Choosing operators to bound an ionization energy: 4 electrons in 5 orbitals of TiH₃⁻ with its Ti–H4 bond stretched to 3.40 Å

TiH₃⁻, trigonal planar at the metal, with its Ti–H4 bond stretched from 1.73 to 3.40 Å. It lies in the yz plane. Bond lengths in Å: Ti–H2, Ti–H3 1.73. We keep 4 electrons in 5 localized RHF/def2-SVP orbitals, and freeze the other 22. Filled in the mean field: 1 = σ(Ti–H3), 2 = d(Ti). Empty: 3 = dxy(Ti), 4 = dxz(Ti), 5 = σ*(H2–Ti–H3).

Let a_p and b_p remove an up and a down electron from orbital p, and E_pq = a_p†a_q + b_p†b_q. Then H = Σ h_pq E_pq + ½ Σ (pq|rs) (E_pq E_rs − δ_qr E_ps) is defined by these rounded integrals, with h_pq = h_qp and (pq|rs) = (qp|rs) = (rs|pq). Any others are set to zero. That can drop small repulsion integrals. With that and the rounding, this H is only a model of the active space. Energies are in millihartree.
h11 = −1382, h22 = −1341, h33 = −1378, h44 = −1365, h55 = −703, h12 = 61, h15 = −56, h25 = −113, h34 = 16
(11|11) = 532, (11|22) = 299, (11|33) = 317, (11|44) = 307, (11|55) = 282, (22|22) = 595, (22|33) = 579, (22|44) = 583, (22|55) = 318, (33|33) = 635, (33|44) = 587, (33|55) = 328, (44|44) = 635, (44|55) = 323, (55|55) = 275
(12|12) = 5, (13|13) = 7, (14|14) = 4, (15|15) = 45, (23|23) = 19, (24|24) = 16, (25|25) = 24, (34|34) = 24, (35|35) = 6, (45|45) = 7
(11|12) = −18, (11|15) = 93, (11|25) = 16, (11|34) = −9, (22|12) = −19, (22|15) = −22, (22|25) = 77, (33|12) = −22, (33|15) = −21, (33|25) = 79, (44|12) = −20, (44|15) = −21, (44|25) = 76, (55|12) = −10, (55|15) = 12, (55|25) = 24
(12|15) = −3, (12|25) = −7, (12|34) = 2, (13|14) = −3, (13|23) = 3, (13|24) = −2, (13|35) = −4, (14|23) = −2, (14|45) = −2, (15|25) = −6, (15|34) = −2, (24|45) = 2

Let E₁ be the lowest energy of this finite-basis H for 4 electrons with total spin 0 (sector 1), and E₂ that for 3 electrons with total spin 1/2 (sector 2), in the same orbitals. To bound E₂ − E₁ we need both energies from both sides. ⟨H⟩ is linear in the moments γ_pq = ⟨E_pq⟩ and Γ(pq|rs) = ⟨E_pq E_rs⟩ − δ_qr γ_ps, the spin-free one- and two-electron reduced density matrices (RDMs). As H is real, we can take the state to be real, with γ_pq = γ_qp and Γ(pq|rs) = Γ(rs|pq) = Γ(qp|sr). Minimizing ⟨H⟩ over all values of the moments that meet a chosen set of necessary conditions is a semidefinite program, and gives a lower bound (the variational 2-RDM method, or bootstrap).

Our operators are the excitations E_pq, the triplet excitations M_pq = √6 b_p†a_q, the singlet pairs S_pq = b_q a_p + b_p a_q, the triplet pairs T_pq = √6 a_q a_p, the hole pairs S† and T†, and c_p = √2 a_p and c†. The square roots only clear fractions. Averaging a state over all directions of its spin leaves γ and Γ unchanged, so we always do so, for trial states too. Then γ and Γ determine the averages of our operators' products. Normal ordering gives
⟨E_pq†E_rs⟩ = δ_pr γ_qs + Γ(qp|rs)
⟨M_pq†M_rs⟩ = 3δ_pr γ_qs − Γ(qp|rs) − 2Γ(qs|rp)
⟨S_pq†S_rs⟩ = Γ(pr|qs) + Γ(ps|qr)
⟨T_pq†T_rs⟩ = Γ(pr|qs) − Γ(ps|qr)
For holes, add 2δ_pq w_rs + 2δ_rs w_pq − δ_ps w_rq − δ_rq w_ps to each Γ(pq|rs), where w = δ − γ.

The N-representability conditions that we impose are:
- Sum rules, two for the number of electrons and one for the total spin: in sector 1, Σ γ_pp = 4, Σ_r Γ(pq|rr) = 3γ_pq and Σ_r Γ(pr|rq) = 0, and in sector 2, Σ γ_pp = 3, Σ_r Γ(pq|rr) = 2γ_pq and Σ Γ(pq|qp) = 0.
- Box bounds: 0 ≤ γ_pp ≤ 2, 0 ≤ Γ(pp|qq) ≤ 4, and any other γ is within ±1 and Γ within ±2.
- ⟨A†A⟩ ≥ 0 for each single operator A above.
- The square O†O has ⟨O†O⟩ ≥ 0 for every real combination O of the operators in a chosen basis, so that their moment matrix ⟨A†B⟩ is positive semidefinite. It has a block for each type of operator, and the constant 1 counts as type E. Complete blocks give the P (S, T), Q (S†, T†) and G (E, M) conditions.

This H is small enough to diagonalize, so we do that first. To make a trial state for each sector, we take the main kets of its exact lowest state, and optimize and round their amplitudes. Each trial state, which we don't normalize, gives an upper bound. In its kets, pq creates the singlet pair a_p†b_q† + a_q†b_p†, pp creates a_p†b_p†, and a lone p creates a_p†.
ψ₁ = 200|11 22⟩ − 59|11 33⟩ − 48|11 44⟩ − 8|22 55⟩ − 5|11 55⟩ + 2|33 55⟩ + 2|44 55⟩ − |12 55⟩ − |15 22⟩
Its energy is U₁ ≈ −3144.929, and its correlation energy, counted from its first ket, is 11.9. The orbitals hold 2.00, 1.75, 0.15, 0.10 and 0.00 electrons.

ψ₂ = 200|11 4⟩ − 62|12 4⟩ + 18|11 3⟩ − 11|15 4⟩ + 10|13 2⟩ − 10|55 4⟩ − 8|24 1⟩ − 7|25 4⟩ + 4|23 1⟩ + 3|22 4⟩ − 2|33 4⟩ − 2|45 1⟩ − |24 5⟩ − |25 3⟩
Its energy is U₂ ≈ −3004.193. The orbitals hold 1.84, 0.15, 0.01, 0.99 and 0.01 electrons. We also solve each sector with complete blocks beforehand, and use those bounds and the exact energies to decide when to stop.

Each sector's gap is its U minus its lower bound, a gain is a rise of that bound, and the window on E₂ − E₁ is the sum of the two gaps. We use one basis for both sectors. We start from 47 operators, and add 7 by a quick search in sector 1 that, after each solve, takes the candidate with the highest estimated gain per operator. That gives this basis:
Complete blocks: c, c†
Block E: 1, E11, E12, E15, E22, E23, E25, E32, E33, E34, E44, E51, E55
Block M: M11, M13, M14, M15, M22, M23, M25, M31, M32, M33, M44, M51, M55
Block S: S11, S15, S22, S23, S33, S44, S55
Block S†: S11†, S15†, S22†, S23†, S33†, S44†, S55†
Block T: T15, T23
Block T†: T15†, T23†
The bounds are then −3182.9 and −3059.3.

At each step we look for single operators or groups of up to three that would rule out either sector's minimizer, and shortlist them by cheap estimates that use the trial states. We try each candidate by solving both sectors again, and keep the one that narrows the window most per operator. Those that we show or work through are picked afterwards: the winner, the best for each sector alone, and a sample that favours the better ones. We give each with the lowest eigenvalue that its block would have at each sector's minimizer. It can gain only where that is negative. Choices are made before rounding, and ties or very near ties are broken arbitrarily. Gains, losses and computed bounds follow from the rounded gaps, so a very small gain or loss shows as zero. Moments, matrix entries, weights and other diagnostics are each rounded from unrounded values, so they can disagree in the last digits, or show as zero when small. Numbers are computed in floating point unless they are called proved. Proved bounds are rounded outwards, and their differences come from the printed numbers. By the minimizer we mean the optimal moments, taken near their analytic centre if they aren't unique.

The dual solution is a certificate: it writes ⟨H⟩ as the bound plus nonnegative terms, such as weighted squares. A term's slack is its value in ψ, so the slacks add up to the gap and show where the bound, or ψ, falls short. In a tight certificate, an operator's square can therefore have a large weight only if the operator nearly annihilates ψ. A certificate's split into squares isn't unique, so squares that we quote in different places can come from different splits.

Step 1. The gaps are 38.0 and 55.1. We try 24 candidates, and show 6.
Sector 2. Slack in each block or other part of the certificate, leaving out any that rounds to zero: box bounds 32, single operators 1, E 16, M 2, S 1, S† 1, c† 2.
Sector 2. Terms with most slack, taking at most one from each block: 6.0(2 − Γ(14|32)) has 12; 4.0(2 + Γ(24|54)) has 8.
The minimizer in sector 2 has Γ(14|32) = 2 (0.03 in ψ₂; coefficient −4 in ⟨H⟩, counting every term with this moment), γ33 = 0.09, γ44 = 0.28, Γ(14|41) = −0.28 and Γ(23|32) = −0.08. For O = E14 − E23,
⟨O†O⟩ = [γ44 + Γ(14|41)] + [γ33 + Γ(23|32)] − 2Γ(14|32) = 0.00 + 0.01 − 4.00 = −3.99, against 0.06 in ψ₂.
add | eigenvalue in sector 1 | in sector 2 | gain in sector 1 | in sector 2
E14 | −2.7 | −2.7 | 16.0 | 15.9
E21 | −0.80 | −0.75 | 7.2 | 11.9
M12 | −0.84 | −0.75 | 1.5 | 5.8
M24, M45 | −6.4 | −6.4 | 17.1 | 14.4
M42, M54 | −4.6 | −5.5 | 9.2 | 9.7
S25† | −2.5 | −2.3 | 6.4 | 10.7
We keep E14, which moves an electron from dxz(Ti) to σ(Ti–H3). Since E14 puts an electron into the nearly full σ(Ti–H3), it nearly annihilates ψ₁, and its square averages to only 0.0002 there. The new certificate in sector 1 has E14 in the square of E14 − 0.47 E23 − 0.16 E32, with weight 6.4, and its cross terms with E14 supply −2.0 of the coefficient −4 of Γ(14|23) in ⟨H⟩.

Step 2. The gaps are 22.00 and 39.2. We try 23 candidates, and show 6.
Sector 2. Slack by part: box bounds 15.8, single operators 0.9, E 16.6, M 2.5, S 0.6, S† 0.7, c 0.2, c† 1.9.
Sector 2. The off-diagonal moments that lower the minimizer's energy most, relative to ψ₂, are γ25 = 0.16 (0.03 in ψ₂; coefficient −226 in ⟨H⟩), Γ(25|44) = −0.05 (0.03 in ψ₂; coefficient 152 in ⟨H⟩), γ12 = −0.58 (−0.50 in ψ₂; coefficient 122 in ⟨H⟩) and Γ(24|54) = −2 (0.00 in ψ₂; coefficient 4 in ⟨H⟩).
The minimizer in sector 2 has Γ(24|54) = −2 (0.00 in ψ₂; coefficient 4 in ⟨H⟩), Γ(22|55) = 0.04, Γ(25|52) = 0.04 and Γ(44|44) = 0.00. For O = S25 + S44,
⟨O†O⟩ = [Γ(22|55) + Γ(25|52)] + 2Γ(44|44) + 4Γ(24|54) = 0.08 + 0.00 − 8.00 = −7.92, against less than 0.01 in ψ₂.
add | eigenvalue 1 | eigenvalue 2 | gain 1 | gain 2
E42, E54 | −1.2 | −1.5 | 5.13 | 6.0
M24 | −1.8 | −1.8 | 8.46 | 4.5
M24, M45 | −6.0 | −6.0 | 16.26 | 12.2
S25 | −3.9 | −4.0 | 8.08 | 9.3
S14† | −1.9 | −1.5 | 7.90 | 5.7
S25† | −2.5 | −2.3 | 6.32 | 10.0
We keep S25, which takes a singlet pair from d(Ti) and σ*(H2–Ti–H3). Since S25 takes an electron from the nearly empty σ*(H2–Ti–H3), it nearly annihilates ψ₂, and its square averages to only 0.0036 there. The new certificate in sector 2 has S25 in the square of S15 + 0.85 S55 − 0.26 S25 − 0.13 S44 + …, with weight 30, and its cross terms with S25 supply all of the coefficient 4 of Γ(24|54) in ⟨H⟩.

Step 3. The gaps are 13.92 and 29.89. We try 25 candidates, and show 10.
The minimizer in sector 2 has Γ(13|42) = 2 (0.07 in ψ₂; coefficient −4 in ⟨H⟩), Γ(11|44) = 0.49 (1.82 in ψ₂), Γ(12|43) = −0.01, Γ(14|41) = −0.16, Γ(22|33) = 0.06 and Γ(23|32) = −0.06. For O = S23 − 0.9 S14,
⟨O†O⟩ = [Γ(22|33) + Γ(23|32)] + 0.81[Γ(11|44) + Γ(14|41)] − 1.8[Γ(12|43) + Γ(13|42)] = 0.00 + 0.27 − 3.58 = −3.31, against 0.75 in ψ₂.
add | eigenvalue 1 | eigenvalue 2 | gain 1 | gain 2
E13, E24 | −1.9 | −1.9 | 9.13 | 7.61
E21 | −0.015 | −0.40 | 0.22 | 5.32
M12 | −0.80 | −0.78 | 1.32 | 5.62
M12, M34 | −3.9 | −3.8 | 9.44 | 12.94
M24 | −1.8 | −1.6 | 8.35 | 4.08
S14 | −1.9 | −1.8 | 7.84 | 7.46
S12† | −0.14 | −0.21 | 0.45 | 2.94
S14† | −1.9 | −1.3 | 7.85 | 5.13
T12 | 0.0033 | −0.10 | 0.00 | 3.82
T13 | −0.071 | −0.063 | 0.37 | 0.03
We keep S14, which takes a singlet pair from σ(Ti–H3) and dxz(Ti). The new certificate in sector 1 has S14 in the square of S23 − 0.4 S14, with weight 5.0, and its cross terms with S14 supply all of the coefficient −4 of Γ(13|42) in ⟨H⟩.

Step 4. The gaps are 6.08 and 22.43. We try 28 candidates, and show 11.
The minimizer in sector 1 has Γ(15|25) = 0.09 (0.01 in ψ₁; coefficient −12 in ⟨H⟩). For A = M15, B = M25, C = M51 and D = M52,
⟨A†A⟩ = 3γ55 − 2Γ(11|55) − Γ(15|51) = 0.029
⟨A†B⟩ = −2Γ(12|55) − Γ(15|52) = −0.005, ⟨B†B⟩ = 3γ55 − 2Γ(22|55) − Γ(25|52) = 0.022
⟨A†C⟩ = −3Γ(15|15) = 0.34, ⟨B†C⟩ = −3Γ(15|25) = −0.26, ⟨C†C⟩ = 3γ11 − 2Γ(11|55) − Γ(15|51) = 5.96
⟨A†D⟩ = −3Γ(15|25) = −0.26, ⟨B†D⟩ = −3Γ(25|25) = 0.25, ⟨C†D⟩ = 3γ12 − 2Γ(12|55) − Γ(15|52) = −0.17, ⟨D†D⟩ = 3γ22 − 2Γ(22|55) − Γ(25|52) = 4.85
So O = A − B − 0.1C + 0.1D has ⟨O†O⟩ = −0.050, against 0.046 in ψ₁.
add | eigenvalue 1 | eigenvalue 2 | gain 1 | gain 2
E43 | −0.65 | −0.60 | 1.87 | 1.74
M12 | −0.74 | −0.77 | 1.17 | 5.53
M21 | −0.30 | −0.17 | 0.23 | 1.04
M34 | −0.68 | −0.083 | 0.10 | 0.00
M43 | −0.80 | −0.56 | 0.09 | 0.02
M52 | −0.024 | −0.026 | 0.43 | 0.18
S12 | −0.060 | −0.66 | 0.58 | 5.35
T13 | −0.065 | −0.065 | 0.28 | 0.06
T13, T14 | −0.084 | −0.27 | 0.30 | 0.15
T13, T45 | −0.53 | −0.61 | 0.28 | 0.06
T13†, T14†, T24† | −0.16 | −0.42 | 0.56 | 0.90
We keep M12, which moves an electron from d(Ti) to σ(Ti–H3) and flips its spin. To see why M12 and M51 go together, note that M12|25 4⟩ = −M51|11 4⟩. These kets have amplitudes −7 and 200 in ψ₂, so they cancel in M12 − 0.035 M51. Its square averages to 0.0081 in ψ₂, against 0.013 for M12 alone. The new certificate in sector 2 has M12 in the square of M12 + 0.3 M15 + 0.27 M25 − 0.03 M51 + …, with weight 23.

Step 5. The gaps are 4.91 and 16.90. We try 26 candidates, and show 7.
Sector 2. Terms with most slack: the square of E34 + 0.74 E12 + 0.64 E25 + 1.06 + … with weight 4.6 has 7.1; the square of M14 + 0.43 M13 + 0.14 M31 − 0.14 M23 + … with weight 7.0 has 1.8.
The minimizer in sector 1 has Γ(15|34) = 0.79 (0.00 in ψ₁; coefficient −4 in ⟨H⟩), γ33 = 0.09, γ55 = 0.01, Γ(15|51) = 0.00 and Γ(34|43) = 0.01. For O = E15 − 0.9 E43,
⟨O†O⟩ = [γ55 + Γ(15|51)] + 0.81[γ33 + Γ(34|43)] − 1.8Γ(15|34) = 0.01 + 0.08 − 1.42 = −1.33, against 0.13 in ψ₁.
add | eigenvalue 1 | eigenvalue 2 | gain 1 | gain 2
E43 | −0.78 | −0.75 | 2.40 | 3.26
S13, S45 | −0.75 | −0.72 | 0.14 | 0.31
S14† | −0.050 | 0 | 0.17 | 0.00
T12 | 0 | −0.082 | 0.00 | 3.98
T13, T45 | −0.66 | −0.62 | 0.00 | 0.00
T14 | −0.024 | 0 | 0.19 | 0.00
T35 | −0.044 | 0 | 0.19 | 0.00
We keep E43, which moves an electron from dxy(Ti) to dxz(Ti).

Step 6. The gaps are 2.509 and 13.64. We try 28 candidates, and show 10.
The minimizer in sector 2 has Γ(11|22) = 1.06 (0.15 in ψ₂) and γ44 = 0.43 (0.99 in ψ₂). For A = E44, B = E22, C = E11 and D = E21,
⟨A†A⟩ = γ44 + Γ(44|44) = 0.440
⟨A†B⟩ = Γ(22|44) = 0, ⟨B†B⟩ = γ22 + Γ(22|22) = 0.78
⟨A†C⟩ = Γ(11|44) = 0.78, ⟨B†C⟩ = Γ(11|22) = 1.06, ⟨C†C⟩ = γ11 + Γ(11|11) = 3.30
⟨A†D⟩ = Γ(12|44) = −0.40, ⟨B†D⟩ = γ12 + Γ(12|22) = −0.53, ⟨C†D⟩ = Γ(11|12) = −0.44, ⟨D†D⟩ = γ11 + Γ(12|21) = 1.53
So O = A + 0.8B − 0.4C + 0.4D has ⟨O†O⟩ = −0.11, against 0.089 in ψ₂.
add | eigenvalue 1 | eigenvalue 2 | gain 1 | gain 2
E21 | −0.0020 | −0.14 | 0.042 | 1.74
E52 | −0.0091 | −0.047 | 0.382 | 1.84
M34, M43 | −0.55 | −0.24 | 0.535 | 0.14
M43 | −0.28 | −0.17 | 0.222 | 0.06
M52 | −0.024 | −0.042 | 0.426 | 1.16
S12 | −0.016 | −0.24 | 0.520 | 3.27
S25† | −0.0020 | −0.046 | 0.049 | 0.57
T12 | 0.0006 | −0.10 | 0.000 | 4.89
T14 | −0.031 | 0 | 0.230 | 0.00
T24 | −0.11 | −0.12 | 0.000 | 0.00
We keep T12, which takes a triplet pair from σ(Ti–H3) and d(Ti).

Step 7. The gaps are 2.509 and 8.75. We try 28 candidates, and show 8.
Sector 1. Terms with most slack: the square of E33 + 0.94 E22 + 0.93 E44 − 1.89 + … with weight 107 has 0.5; the square of S55 + 0.1 S44 + 0.1 S22 + 0.07 S33 + … with weight 85 has 0.39.
Sector 2. Slack by part: single operators 0.7, E 3.8, M 3.3, S 0.6, S† 0.4.
Sector 2. Terms with most slack: the square of E12 + 0.46 E44 + 0.37 E33 + 0.31 E11 + … with weight 22 has 2.7; the square of M14 + 0.31 M13 − 0.19 M23 + 0.12 M32 + … with weight 9.4 has 2.1.
The minimizer in sector 2 has γ44 = 0.69 (0.99 in ψ₂), Γ(12|44) = −0.573 (−0.49 in ψ₂; coefficient −40 in ⟨H⟩), γ11 = 1.73, γ22 = 0.40, Γ(12|12) = −0.01, Γ(12|21) = 0.11 and Γ(44|44) = 0.01. For O = E12 + E44 + 0.3 E21,
⟨O†O⟩ = [γ22 + Γ(12|21)] + [γ44 + Γ(44|44)] + 0.09[γ11 + Γ(12|21)] + 2.6Γ(12|44) + 0.6Γ(12|12) = 0.510 + 0.700 + 0.166 − 1.490 − 0.006 = −0.120, against 0.20 in ψ₂.
add | eigenvalue 1 | eigenvalue 2 | gain 1 | gain 2
E21 | −0.0020 | −0.25 | 0.042 | 3.24
M24 | −0.031 | −0.28 | 0.124 | 2.20
M34, M43 | −0.55 | −0.32 | 0.535 | 0.20
M52 | −0.024 | −0.14 | 0.426 | 0.69
S12 | −0.016 | −0.24 | 0.520 | 1.85
S14† | −0.044 | 0 | 0.178 | 0.00
T13† | 0.0006 | −0.13 | 0.000 | 0.52
T13†, T14† | −0.13 | −0.39 | 0.261 | 1.34
We keep E21, which moves an electron from σ(Ti–H3) to d(Ti).

Step 8. The gaps are 2.467 and 5.51. We try 26 candidates, and show 8.
Sector 1. Slack by part: E 1.04, M 0.79, S 0.54, S† 0.10.
The minimizer in sector 1 has γ34 = −0.10 (0.00 in ψ₁; coefficient 32 in ⟨H⟩) and Γ(13|42) = 0.13 (0.00 in ψ₁; coefficient −4 in ⟨H⟩). For A = M12, B = M33 and C = M34,
⟨A†A⟩ = 3γ22 − 2Γ(11|22) − Γ(12|21) = 0.00
⟨A†B⟩ = −Γ(12|33) − 2Γ(13|32) = 0.01, ⟨B†B⟩ = 3γ33 − 3Γ(33|33) = 0.13
⟨A†C⟩ = −Γ(12|43) − 2Γ(13|42) = −0.26, ⟨B†C⟩ = 3γ34 − 3Γ(33|34) = −0.37, ⟨C†C⟩ = 3γ44 − 2Γ(33|44) − Γ(34|43) = 0.55
So O = A + 0.9B + 0.8C has ⟨O†O⟩ = −0.47, against 0.20 in ψ₁.
add | eigenvalue 1 | eigenvalue 2 | gain 1 | gain 2
E52 | −0.0094 | −0.025 | 0.526 | 0.40
M24 | −0.031 | −0.20 | 0.145 | 1.15
M34 | −0.25 | −0.085 | 0.375 | 0.05
M34, M43 | −0.55 | −0.16 | 0.549 | 0.24
S12 | −0.016 | −0.16 | 0.604 | 0.88
S14† | −0.044 | 0 | 0.187 | 0.00
T14, T24 | −0.13 | −0.21 | 0.284 | 0.07
T35 | −0.046 | 0 | 0.215 | 0.00
We keep S12, which takes a singlet pair from σ(Ti–H3) and d(Ti). Note that S15|15 4⟩ = S12|12 4⟩ and S15|45 1⟩ = −0.5 S12|12 4⟩. In ψ₂, |15 4⟩, |45 1⟩ and |12 4⟩ have amplitudes −11, −2 and −62, so they cancel in S15 − 0.16 S12. Its square averages to 0.00015 in ψ₂, against 0.0084 for S15 alone. The new certificate in sector 2 has S12 in the square of S15 + 0.63 S25 − 0.29 S12 − 0.27 S33 + …, with weight 27, and its cross terms with S12 supply −10 of the coefficient −14 of Γ(12|25) in ⟨H⟩.

Step 9. The gaps are 1.863 and 4.63. We try 25 candidates, and show 6.
Sector 1. Terms with most slack: the square of E33 + 0.95 E22 + 0.91 E44 − 1.91 + … with weight 105 has 0.33; the square of M14 − 0.18 M23 − 0.14 M13 + 0.06 M32 + … with weight 19 has 0.32.
The minimizer in sector 2 has Γ(34|44) = 0.069 (0.00 in ψ₂; coefficient 0 in ⟨H⟩), Γ(33|44) = 0, Γ(34|43) = 0 and Γ(44|44) = 0.00. For O = S34 − S44,
⟨O†O⟩ = [Γ(33|44) + Γ(34|43)] + 2Γ(44|44) − 4Γ(34|44) = 0.00 + 0.00 − 0.28 = −0.28, against less than 0.001 in ψ₂.
add | eigenvalue 1 | eigenvalue 2 | gain 1 | gain 2
E31 | −0.0045 | −0.11 | 0.085 | 0.28
M24 | −0.11 | −0.23 | 0.121 | 1.08
M34 | −0.41 | −0.12 | 0.384 | 0.38
S34 | −0.18 | −0.21 | 0.028 | 0.88
S14† | −0.047 | 0 | 0.199 | 0.00
T14 | −0.034 | −0.061 | 0.242 | 0.05
We keep M24, which moves an electron from dxz(Ti) to d(Ti) and flips its spin. Note that M14|12 4⟩ = −M24|11 4⟩ and M14|24 1⟩ = M24|11 4⟩. In ψ₂, |12 4⟩, |24 1⟩ and |11 4⟩ have amplitudes −62, −8 and 200, so they cancel in M14 − 0.27 M24. Its square averages to 0.033 in ψ₂, against 0.20 for M14 alone. The new certificate in sector 2 has M24 in the square of M14 − 0.27 M24 + 0.23 M13 + 0.07 M31, with weight 8.0, and its cross terms with M24 supply 2.1 of the coefficient 4 of Γ(12|43) in ⟨H⟩.

Step 10. The gaps are 1.742 and 3.55. We try 26 candidates, and show 8.
The minimizer in sector 1 has γ34 = −0.106 (0.00 in ψ₁; coefficient 32 in ⟨H⟩), γ33 = 0.15, γ44 = 0.16, Γ(13|31) = −0.15, Γ(13|41) = 0.039 and Γ(14|41) = −0.16. For O = E13 + E14,
⟨O†O⟩ = [γ33 + Γ(13|31)] + [γ44 + Γ(14|41)] + 2[γ34 + Γ(13|41)] = 0.000 + 0.000 − 0.134 = −0.134, against less than 0.001 in ψ₁.
add | eigenvalue 1 | eigenvalue 2 | gain 1 | gain 2
E13 | −0.065 | −0.0033 | 0.133 | 0.01
E31, E41, E42 | −0.011 | −0.29 | 0.055 | 0.61
E42 | −0.0080 | −0.16 | 0.006 | 0.22
M34 | −0.92 | −0.11 | 0.271 | 0.55
M43 | −0.94 | −0.029 | 0.202 | 0.01
S34 | −0.37 | −0.53 | 0.043 | 0.70
T24 | −0.49 | −0.0075 | 0.029 | 0.00
T13†, T14† | −0.10 | 0.013 | 0.172 | 0.00
We keep M34, which moves an electron from dxz(Ti) to dxy(Ti) and flips its spin.

Step 11. The gaps are 1.471 and 3.00. We try 23 candidates, and show 6.
Sector 2. Slack by part: single operators 0.40, E 0.90, M 1.47, S 0.11, S† 0.11, T 0.01.
Sector 2. Terms with most slack: the square of M14 + 0.23 M13 − 0.22 M24 + 0.16 M32 + … with weight 10 has 0.7; the square of E15 − 0.81 E44 − 0.71 E33 + 0.64 + … with weight 32 has 0.33.
The minimizer in sector 2 has Γ(23|24) = 0.25 (0.00 in ψ₂; coefficient 0 in ⟨H⟩), γ22 = 0.24, γ33 = 0.08, Γ(23|32) = −0.01 and Γ(24|42) = −0.12. For O = E23 − 0.9 E42,
⟨O†O⟩ = [γ33 + Γ(23|32)] + 0.81[γ22 + Γ(24|42)] − 1.8Γ(23|24) = 0.07 + 0.10 − 0.45 = −0.28, against 0.046 in ψ₂.
add | eigenvalue 1 | eigenvalue 2 | gain 1 | gain 2
E13 | −0.028 | −0.040 | 0.077 | 0.04
E42 | −0.025 | −0.24 | 0.026 | 0.46
E53 | −0.23 | −0.66 | 0.008 | 0.03
S34 | −0.18 | −0.51 | 0.062 | 0.77
S13†, S45† | −0.038 | −0.32 | 0.003 | 0.00
T35 | −0.046 | −0.031 | 0.167 | 0.09
We keep S34, which takes a singlet pair from dxy(Ti) and dxz(Ti).

Step 12. The gaps are 1.409 and 2.232. We try 25 candidates, and show 9.
The minimizer in sector 2 has Γ(14|35) = 1.00 (0.01 in ψ₂; coefficient 0 in ⟨H⟩), γ33 = 0.10, γ55 = 0.02, Γ(11|55) = 0.01, Γ(15|34) = −0.01, Γ(15|51) = 0.00, Γ(33|44) = 0.00 and Γ(34|43) = 0.00. For O = M15 + 0.9 M43,
⟨O†O⟩ = [3γ55 − 2Γ(11|55) − Γ(15|51)] + 0.81[3γ33 − 2Γ(33|44) − Γ(34|43)] − 1.8[2Γ(14|35) + Γ(15|34)] = 0.04 + 0.24 − 3.58 = −3.30, against 0.03 in ψ₂.
add | eigenvalue 1 | eigenvalue 2 | gain 1 | gain 2
E13 | −0.021 | −0.053 | 0.055 | 0.086
E31 | −0.0037 | −0.0029 | 0.043 | 0.006
M43 | −0.47 | −1.9 | 0.117 | 0.358
S13, S45 | −0.22 | −0.94 | 0.006 | 0.195
S24 | −0.0072 | −0.25 | 0.000 | 0.460
S34† | −0.019 | −0.0085 | 0.278 | 0.086
T14, T24 | −0.0062 | −0.26 | 0.015 | 0.253
T24 | −0.0056 | −0.090 | 0.002 | 0.039
T35 | −0.044 | −0.025 | 0.150 | 0.079
We keep M43, which moves an electron from dxy(Ti) to dxz(Ti) and flips its spin. The new certificate in sector 2 has M43 in the square of M12 + 0.29 M43 − 0.22 M33 + 0.11 M34 + …, with weight 5.9.

Step 13. The gaps are 1.292 and 1.874. We try 27 candidates, and show 7.
Sector 1. Terms with most slack: the square of E33 + 0.97 E22 + 0.93 E44 − 1.94 + … with weight 89 has 0.29; the square of M14 − 0.21 M23 − 0.09 M13 + 0.06 M32 + … with weight 19 has 0.28.
Sector 2. Terms with most slack: the square of E15 − 0.71 E44 − 0.64 E33 − 0.5 E22 + … with weight 41 has 0.44; the square of S24 with weight 7.4 has 0.33.
Sector 2. Off the diagonal, the energy is lowered most by Γ(25|33) = −0.011 (0.000 in ψ₂; coefficient 158 in ⟨H⟩), γ25 = 0.034 (0.027 in ψ₂; coefficient −226 in ⟨H⟩) and Γ(12|44) = −0.45 (−0.49 in ψ₂; coefficient −40 in ⟨H⟩).
The minimizer in sector 1 has Γ(13|14) = 0.09 (0.00 in ψ₁; coefficient −6 in ⟨H⟩). For A = S11†, B = S34† and C = S55†,
⟨A†A⟩ = 4 − 4γ11 + 2Γ(11|11) = 0.011
⟨A†B⟩ = 2Γ(13|14) = 0.170, ⟨B†B⟩ = 2 − γ33 − γ44 + Γ(33|44) + Γ(34|43) = 1.74
⟨A†C⟩ = 2Γ(15|15) = −0.19, ⟨B†C⟩ = 2Γ(35|45) = −0.01, ⟨C†C⟩ = 4 − 4γ55 + 2Γ(55|55) = 3.98
So O = A − 0.1B + 0.05C has ⟨O†O⟩ = −0.015, against 0.018 in ψ₁.
add | eigenvalue 1 | eigenvalue 2 | gain 1 | gain 2
E52 | −0.0017 | −0.0054 | 0.083 | 0.136
M41 | −0.012 | −0.0032 | 0.129 | 0.015
M42 | −0.014 | −0.00010 | 0.048 | 0.001
S24 | −0.0010 | −0.10 | 0.000 | 0.329
S25† | −0.0020 | −0.0055 | 0.042 | 0.156
S34† | −0.020 | −0.010 | 0.283 | 0.086
T13†, T14†, T45† | −0.0011 | 0.022 | 0.001 | 0.000
We keep S34†, which puts a singlet pair into dxy(Ti) and dxz(Ti).

Step 14. The gaps are 1.009 and 1.788. We try 27 candidates, and show 9.
The minimizer in sector 1 has Γ(25|33) = −0.022 (0.000 in ψ₁; coefficient 158 in ⟨H⟩) and Γ(25|44) = 0.020 (0.000 in ψ₁; coefficient 152 in ⟨H⟩). For A = E25, B = E33, C = E44 and D = E52,
⟨A†A⟩ = γ55 + Γ(25|52) = 0.00586
⟨A†B⟩ = Γ(25|33) = −0.0221, ⟨B†B⟩ = γ33 + Γ(33|33) = 0.265
⟨A†C⟩ = Γ(25|44) = 0.0197, ⟨B†C⟩ = Γ(33|44) = 0.010, ⟨C†C⟩ = γ44 + Γ(44|44) = 0.263
⟨A†D⟩ = Γ(25|25) = −0.0681, ⟨B†D⟩ = Γ(25|33) = −0.022, ⟨C†D⟩ = Γ(25|44) = 0.020, ⟨D†D⟩ = γ22 + Γ(25|52) = 1.72
So O = A + 0.1B − 0.08C + 0.04D has ⟨O†O⟩ = −0.00054, against 0.0051 in ψ₁.
add | eigenvalue 1 | eigenvalue 2 | gain 1 | gain 2
E13, E24 | −0.0050 | −0.10 | 0.040 | 0.239
E13, E24, E42 | −0.011 | −0.10 | 0.071 | 0.240
E52 | −0.0020 | −0.0056 | 0.103 | 0.138
M41 | −0.0016 | −0.000001 | 0.014 | 0.000
S24 | −0.0038 | −0.10 | 0.002 | 0.337
T14, T24 | −0.0050 | −0.11 | 0.004 | 0.139
T24 | −0.0050 | 0 | 0.002 | 0.000
T34 | −0.000071 | −0.0068 | 0.001 | 0.004
T35 | −0.041 | −0.0073 | 0.152 | 0.014
We keep S24, which takes a singlet pair from d(Ti) and dxz(Ti). Note that S24|12 4⟩ = S14|11 4⟩ and S24|24 1⟩ = −2 S14|11 4⟩. In ψ₂, |12 4⟩, |24 1⟩ and |11 4⟩ have amplitudes −62, −8 and 200, so they cancel in S24 + 0.23 S14. Its square averages to 0.0049 in ψ₂, against 0.045 for S24 alone. The new certificate in sector 2 has S24 in the square of S24 + 0.17 S14 − 0.13 S23, with weight 8.0.

Step 15. The gaps are 1.007 and 1.451. We try 26 candidates, and show 7.
The minimizer in sector 2 has γ44 = 0.88 (0.99 in ψ₂), Γ(13|42) = 0.18 (0.07 in ψ₂; coefficient −4 in ⟨H⟩), Γ(13|41) = −0.108 (−0.07 in ψ₂; coefficient −6 in ⟨H⟩), γ33 = 0.06, γ34 = 0.124, Γ(13|31) = −0.06, Γ(14|41) = −0.82, Γ(14|42) = 0.32 and Γ(24|42) = −0.08. For O = E14 + 0.9 E13 − 0.5 E24,
⟨O†O⟩ = [γ44 + Γ(14|41)] + 0.81[γ33 + Γ(13|31)] + 0.25[γ44 + Γ(24|42)] + 1.8[γ34 + Γ(13|41)] − Γ(14|42) − 0.9Γ(13|42) = 0.060 + 0.000 + 0.200 + 0.029 − 0.320 − 0.162 = −0.193, against 0.025 in ψ₂.
add | eigenvalue 1 | eigenvalue 2 | gain 1 | gain 2
E13, E24 | −0.0048 | −0.093 | 0.042 | 0.412
E13, E24, E42 | −0.010 | −0.093 | 0.069 | 0.414
M54 | −0.00057 | −0.0029 | 0.006 | 0.022
S13 | −0.00050 | −0.022 | 0.001 | 0.172
T14, T24 | −0.0049 | −0.071 | 0.004 | 0.278
T24, T45 | −0.046 | −0.046 | 0.138 | 0.076
T35 | −0.042 | −0.00072 | 0.153 | 0.001
We keep E13 and E24. Note that E14|12 4⟩ = −E24|11 4⟩ and E14|24 1⟩ = −E24|11 4⟩. In ψ₂, |12 4⟩, |24 1⟩ and |11 4⟩ have amplitudes −62, −8 and 200, so they cancel in E14 − 0.35 E24. Its square averages to 0.013 in ψ₂, against 0.11 for E14 alone. The new certificate in sector 2 has E24 in the square of E14 + 0.59 E13 − 0.46 E23 − 0.39 E24 + …, with weight 4.8, and its cross terms with E24 supply −2.2 of the coefficient −4 of Γ(13|42) in ⟨H⟩.

Step 16. The gaps are 0.965 and 1.039. We try 23 candidates, and show 8.
Sector 1. Terms with most slack: the square of E33 + 0.97 E22 + 0.94 E44 − 1.94 + … with weight 88 has 0.28; the square of S55 − 0.11 S25 + 0.06 S15 + 0.06 S22 + … with weight 129 has 0.15.
Sector 2. Terms with most slack: the square of M14 + 0.63 M13 − 0.26 M24 − 0.18 M23 + … with weight 6.9 has 0.25; the square of E15 − 0.54 E44 − 0.5 E33 + 0.48 + … with weight 73 has 0.18.
The minimizer in sector 2 has Γ(11|22) = 0.20 (0.15 in ψ₂) and γ12 = −0.508 (−0.496 in ψ₂; coefficient 122 in ⟨H⟩). For A = M11, B = M12, C = M21 and D = M51,
⟨A†A⟩ = 3γ11 − 3Γ(11|11) = 0.4927
⟨A†B⟩ = 3γ12 − 3Γ(11|12) = −0.0223, ⟨B†B⟩ = 3γ22 − 2Γ(11|22) − Γ(12|21) = 0.0248
⟨A†C⟩ = −3Γ(11|12) = 1.503, ⟨B†C⟩ = −3Γ(12|12) = −0.017, ⟨C†C⟩ = 3γ11 − 2Γ(11|22) − Γ(12|21) = 4.943
⟨A†D⟩ = −3Γ(11|15) = 0.272, ⟨B†D⟩ = −3Γ(12|15) = 0.149, ⟨C†D⟩ = −2Γ(11|25) − Γ(12|51) = −0.09, ⟨D†D⟩ = 3γ11 − 2Γ(11|55) − Γ(15|51) = 5.46
So O = A + B − 0.3C − 0.1D has ⟨O†O⟩ = −0.0088, against 0.023 in ψ₂.
add | eigenvalue 1 | eigenvalue 2 | gain 1 | gain 2
E45 | −0.00065 | −0.0061 | 0.000 | 0.004
E54 | −0.0011 | −0.0026 | 0.006 | 0.013
M21 | −0.0028 | −0.027 | 0.030 | 0.157
S25† | −0.0017 | −0.0031 | 0.043 | 0.126
T14, T24 | −0.0057 | −0.022 | 0.004 | 0.048
T24, T35, T45 | −0.062 | −0.037 | 0.187 | 0.046
T24, T45 | −0.042 | −0.019 | 0.133 | 0.026
T35 | −0.038 | −0.0025 | 0.142 | 0.004
We keep M21, which moves an electron from σ(Ti–H3) to d(Ti) and flips its spin.

Step 17. The gaps are 0.935 and 0.882. We try 25 candidates, and show 8.
The minimizer in sector 1 has Γ(25|33) = −0.024 (0.000 in ψ₁; coefficient 158 in ⟨H⟩), Γ(23|35) = 0.018 (0.000 in ψ₁; coefficient 0 in ⟨H⟩), Γ(22|33) = 0.001, Γ(23|32) = 0.001, Γ(33|55) = 0.00 and Γ(35|53) = 0.00. For O = T23 − 0.9 T35,
⟨O†O⟩ = [Γ(22|33) − Γ(23|32)] + 0.81[Γ(33|55) − Γ(35|53)] − 1.8[Γ(23|35) − Γ(25|33)] = 0.000 + 0.000 − 0.076 = −0.076, against 0.0004 in ψ₁.
add | eigenvalue 1 | eigenvalue 2 | gain 1 | gain 2
E52 | −0.0020 | −0.0030 | 0.098 | 0.036
M52 | −0.0060 | −0.0059 | 0.019 | 0.014
S13 | −0.00050 | −0.0081 | 0.001 | 0.053
S45 | −0.012 | −0.040 | 0.002 | 0.053
S25† | −0.00061 | −0.0016 | 0.027 | 0.080
T24, T35, T45 | −0.060 | −0.039 | 0.194 | 0.042
T35 | −0.039 | −0.000077 | 0.147 | 0.001
T25† | −0.00087 | 0.043 | 0.018 | 0.000
We keep T35, which takes a triplet pair from dxy(Ti) and σ*(H2–Ti–H3). The new certificate in sector 1 has T35 in the square of T23 − 0.07 T35, with weight 41.

Step 18. The gaps are 0.788 and 0.881. We try 25 candidates, and show 9.
Sector 1. Slack by part: E 0.36, M 0.19, S 0.14, S† 0.10.
The minimizer in sector 2 has Γ(23|45) = 0.034 (0.000 in ψ₂; coefficient 0 in ⟨H⟩) and Γ(25|43) = −0.024 (0.000 in ψ₂; coefficient 0 in ⟨H⟩). For A = T24, B = T35 and C = T14,
⟨A†A⟩ = Γ(22|44) − Γ(24|42) = 0.21
⟨A†B⟩ = Γ(23|45) − Γ(25|43) = 0.058, ⟨B†B⟩ = Γ(33|55) − Γ(35|53) = 0.00
⟨A†C⟩ = Γ(12|44) − Γ(14|42) = −0.76, ⟨B†C⟩ = Γ(13|45) − Γ(15|43) = −0.03, ⟨C†C⟩ = Γ(11|44) − Γ(14|41) = 2.58
So O = A − 0.9B + 0.3C has ⟨O†O⟩ = −0.10, against 0.019 in ψ₂.
add | eigenvalue 1 | eigenvalue 2 | gain 1 | gain 2
E31, E35, E45 | −0.0010 | −0.024 | 0.008 | 0.010
E52 | −0.0014 | −0.0031 | 0.078 | 0.035
E53 | −0.00014 | −0.0041 | 0.001 | 0.029
M42 | −0.017 | −0.000015 | 0.041 | 0.000
S13 | −0.00058 | −0.0080 | 0.001 | 0.052
S25† | −0.00039 | −0.0016 | 0.019 | 0.079
T14, T24 | −0.0077 | −0.054 | 0.003 | 0.052
T24 | −0.0068 | −0.019 | 0.001 | 0.019
T24, T45 | −0.032 | −0.038 | 0.047 | 0.041
We keep E52, which moves an electron from d(Ti) to σ*(H2–Ti–H3).

With 19 operators added, the gaps are 0.710 and 0.846. We stop here, because little is left to gain in this way. Complete blocks would leave 0.504 and 0.455. This is what each of the earlier choices is now worth:
operators | loss in sector 1 if removed | in sector 2
E14 | 1.061 | 0.405
S25 | 8.01 | 8.16
S14 | 0.000 | 0.486
M12 | 0.174 | 1.516
E43 | 2.56 | 4.74
T12 | 0.000 | 1.540
E21 | 0.060 | 0.148
S12 | 0.117 | 0.446
M24 | 0.016 | 0.843
M34 | 0.047 | 0.221
S34 | 0.260 | 0.760
M43 | 0.059 | 0.111
S34† | 0.295 | 0.066
S24 | 0.002 | 0.500
E13, E24 | 0.024 | 0.427
M21 | 0.039 | 0.128
T35 | 0.127 | 0.000

The sum-of-squares certificate for the conditions that we chose, rounded to rational numbers and verified in exact arithmetic, proves E₁ ≥ −3145.639. These are some of its main squares:
weight | operator | slack
131 | S55 − 0.09 S15 + 0.04 S11 + 0.04 S22 + … | 0.07
84 | E44 + E33 + 0.99 E22 − 1.98 + … | 0.18
8.4 | M13 + 0.4 M23 − 0.13 M32 + 0.04 M24 + … | 0.03
8.3 | S44 + 0.77 S33 + 0.47 S22 + 0.13 S25 + … | 0.01

The sum-of-squares certificate for the conditions that we chose, rounded to rational numbers and verified in exact arithmetic, proves E₂ ≥ −3005.039. These are some of its main squares:
weight | operator | slack
106 | S11† + 0.24 S15† + 0.04 S55† + … | 0.08
34 | M15 + 0.43 M12 − 0.37 M25 − 0.25 M11 + … | 0.06
16 | E44 − 0.91 E25 + 0.88 E22 − 1.22 + … | 0.03
11 | M12 + 0.37 M11 − 0.21 M33 − 0.16 M22 + … | 0.06

With the trial states, we have proved −3145.639 ≤ E₁ ≤ −3144.929 and −3005.039 ≤ E₂ ≤ −3004.192, and so 139.890 ≤ E₂ − E₁ ≤ 141.447. In particular, sector 1 is the lower. This holds for this rounded H, and is not a bound for the real molecule. Our earlier diagonalization gave E₂ − E₁ ≈ 140.785.